Second-order bounds on the quadrupole moment Θ_xx of carbonyl fluoride

Carbonyl fluoride, F₂CO, is planar (yz), with C–O in that order along the twofold axis z. It has C–F = 1.32 Å, C–O = 1.17 Å and ∠FCO = 126°. Ĥ is the Coulomb Hamiltonian of 24 electrons (8 more are frozen) in 14 orbitals: 4a₁² 2b₂² 5a₁² 6a₁² 3b₂² 1b₁² 7a₁² 1a₂² 8a₁² 4b₂² 2b₁² 5b₂² of Hartree–Fock (RHF) in cc-pVDZ, and the lowest 2 of the 4 virtual combinations closest to the STO-3G space. Its rounded integrals define a finite-basis problem, not the continuum one. Energies are in Eh, with totals counted from E(RHF) = −311.633 Eh. The Fock levels are 4a₁ −1.756 (77% on F), 2b₂ −1.681 (87% on F), 5a₁ −1.481 (63% on O), 6a₁ −0.950 (73% on F), 3b₂ −0.857 (70% on F), 1b₁ −0.808 (71% on F), 7a₁ −0.798 (60% on F), 1a₂ −0.718 (100% on F), 8a₁ −0.700 (55% on O), 4b₂ −0.695 (99% on F), 2b₁ −0.573 (65% on O), 5b₂ −0.553 (82% on O), 3b₁ 0.213 (61% on C) and 9a₁ 0.426 (57% on C). Percentages are uncertified weights of orbitals on sets of like atoms and, below, of vectors in excitations i → a of the RHF determinant (only the largest are listed).

ψ is the lowest of 861 ¹A₁ states (in C₂v), and A is the quadrupole moment Θ_xx, ½Σq(3x² − r²) over all charges q, about the centre of nuclear charge (in ea₀²). Operators are projected on these states. Enclose ⟨A⟩ in ψ with a width quadratic in the error of the trial states φ: the normalized Møller–Plesset wavefunctions through a given order. A sharp floor under the second level may be used. Bounds are rounded outwards. Widths are taken from the printed bounds; other table entries, intermediate steps and diagnostics use unrounded values.

As exceptions, shares of the width and ratios quoted in the text come from the printed numbers. The bound s on the sine of φ's angle to ψ is rounded up.

The one-electron matrix of A has the rounded eigenvalues −1.11, −0.29, 1.21, 1.25, 1.74, 2.07, 2.09, 2.45, 2.88, 2.9, 3.24, 4.13, 4.21, 4.68, and the nuclei and frozen electrons add −57.14. Filling the unrounded ones from either end with 12 pairs gives A₋ = −12.1 ≤ A ≤ A₊ = 8.6. The second ¹A₁ level (83% 2b₁ → 3b₁), rounded down, is β = 0.435. A verified Cholesky factorization of Ĥ − β plus a rank-one term proves that only ψ lies below it (this step needs the whole matrix, and is not timed below). Let E and a be the means in φ, r = (Ĥ − E)φ, σ = ‖r‖ and f = (A − a)φ. By Temple and Eckart, the sine of φ's angle to ψ is at most s = σ/√(σ² + (β − E)²).

For x ⊥ φ, subtracting [Ĥ, |x⟩⟨φ| − |φ⟩⟨x|] from A leaves ⟨A⟩ unchanged since ψ is an eigenstate (the hypervirial theorem). In φ, the mean becomes a′ = a − 2⟨r, x⟩ and the spread ρ = ‖f − Kx‖, where K is Ĥ − E projected off φ. Splitting ψ along and across φ then puts ⟨A⟩ between a′ ∓ 2sρ + s²(A∓ − a′ ∓ 2σ‖x‖), and solving Kx ≈ f removes the term linear in s.

Order 3 has E = −0.0546 and σ = 0.01829, so s = 0.01829/√(0.01829² + 0.4896²) ≈ 0.0374. It has a = 2.6685, ‖f‖ = 2.909 and ⟨r, f⟩ = 0.0113. On f, K has mean 0.92154 and root mean square 0.96455, so the best multiple is x = (0.92154/0.96455²) f = 0.991 f, with ρ = 2.909×√(1 − (0.92154/0.96455)²) ≈ 0.859. With x minimizing ρ among m vectors f, Kf, …:
m | ms | ρ | ‖x‖ | a′ | 2sρ | lower | upper
0 | – | 2.91 | 0 | 2.6685 | 0.217 | 2.43 | 2.90
1 | 2 | 0.859 | 2.88 | 2.6461 | 0.0641 | 2.56 | 2.72
2 | 8 | 0.460 | 3.28 | 2.6362 | 0.0343 | 2.581 | 2.680
4 | 13 | 0.201 | 3.51 | 2.6306 | 0.0150 | 2.594 | 2.655
8 | 20 | 0.0279 | 3.61 | 2.6286 | 0.00208 | 2.605 | 2.640
16 | 28 | 0.000183 | 3.61 | 2.6286 | 1.37×10⁻⁵ | 2.607 | 2.638

At m = 8 the bounds are 2.6286 − 0.00208 − 0.00139×(14.73 + 0.13) and 2.6286 + 0.00208 + 0.00139×(5.97 + 0.13). The two terms in ρ are then 12% of the width, against 92% at m = 0. The last x is 38% 1b₁ → 3b₁, 35% 2b₁ → 3b₁ and 20% 6a₁ → 9a₁, and its largest contributions to a′ − a are −0.014 (1b₁ → 3b₁), −0.0087 (2b₁ → 3b₁) and −0.0074 (2b₁² → 3b₁²).

Diagonalization gives 2.62870, from which these errors are counted. Each row uses the first m within 15% of its best width, and the last column divides its width by 0.295, the distance from RHF's 2.924 to the uncertified true 2.629 (A₋ or A₊ marks a bound no better than that):
φ | dimension | σ | s | error of a | of the last a′ | width at m = 0 | m used | lower | upper | relative width
RHF | 1 | 0.307 | 0.577 | 0.30 | −0.020 | 15 | 4 | −3.6 | 5.9 | 32
order 1 | 94 | 0.0988 | 0.201 | 0.26 | −0.0084 | 3.4 | 8 | 1.98 | 2.91 | 3.2
order 2 | 861 | 0.0403 | 0.0823 | 0.095 | −0.00087 | 1.2 | 8 | 2.52 | 2.68 | 0.54
order 3 | 861 | 0.0183 | 0.0374 | 0.040 | −9.3×10⁻⁵ | 0.47 | 8 | 2.605 | 2.640 | 0.12
order 4 | 861 | 0.00819 | 0.0168 | 0.014 | −2.3×10⁻⁸ | 0.21 | 16 | 2.6245 | 2.6304 | 0.020
order 6 | 861 | 0.00172 | 0.00351 | 0.0017 | 9.3×10⁻⁷ | 0.042 | 16 | 2.62851 | 2.62878 | 0.00092

From order 1 to order 6, s falls 57-fold, the plain width 81-fold and the corrected one 3400-fold. The RHF value, 2.924217, is first excluded by order 1, and order 6 proves that correlation in this space lowers ⟨A⟩ by 0.29543 to 0.29571 ea₀². ⟨A⟩ is positive, as order 1 is the first to prove. Of the uncertified shift, −0.295, changes of occupation (chiefly 6a₁ −0.007, 1b₁ −0.009, 2b₁ −0.041, 3b₁ +0.055 and 9a₁ +0.022) supply −0.104. The other −0.191 is off-diagonal, A_pq times the density matrix, with its largest terms from 1b₁–3b₁ (2×1.40×(−0.0416) ≈ −0.12), 2b₁–3b₁ (2×1.08×(−0.0310) ≈ −0.067) and 6a₁–9a₁ (2×1.42×(−0.0142) ≈ −0.040).

Changing C–O from 1.17 Å, with new orbitals, order 6 gives:
C–O | RHF | range | s | m | ρ | a′ | lower | upper
1.00 Å | 2.83 | [−11.1, 8] | 0.0021 | 16 | 3.2×10⁻⁵ | 2.631592 | 2.631534 | 2.631615
1.40 Å | 3.05 | [−13.1, 9.8] | 0.0097 | 16 | 0.00077 | 2.5270 | 2.5254 | 2.5277
1.60 Å | 3.1 | [−14.6, 11.6] | 0.057 | 16 | 0.0020 | 2.443 | 2.389 | 2.473
1.90 Å | 2.71 | [−17.5, 15.1] | 0.35 | 4 | 0.43 | 2.5 | −0.3 | 4.4

So ⟨A⟩ falls at each step up to 1.60 Å.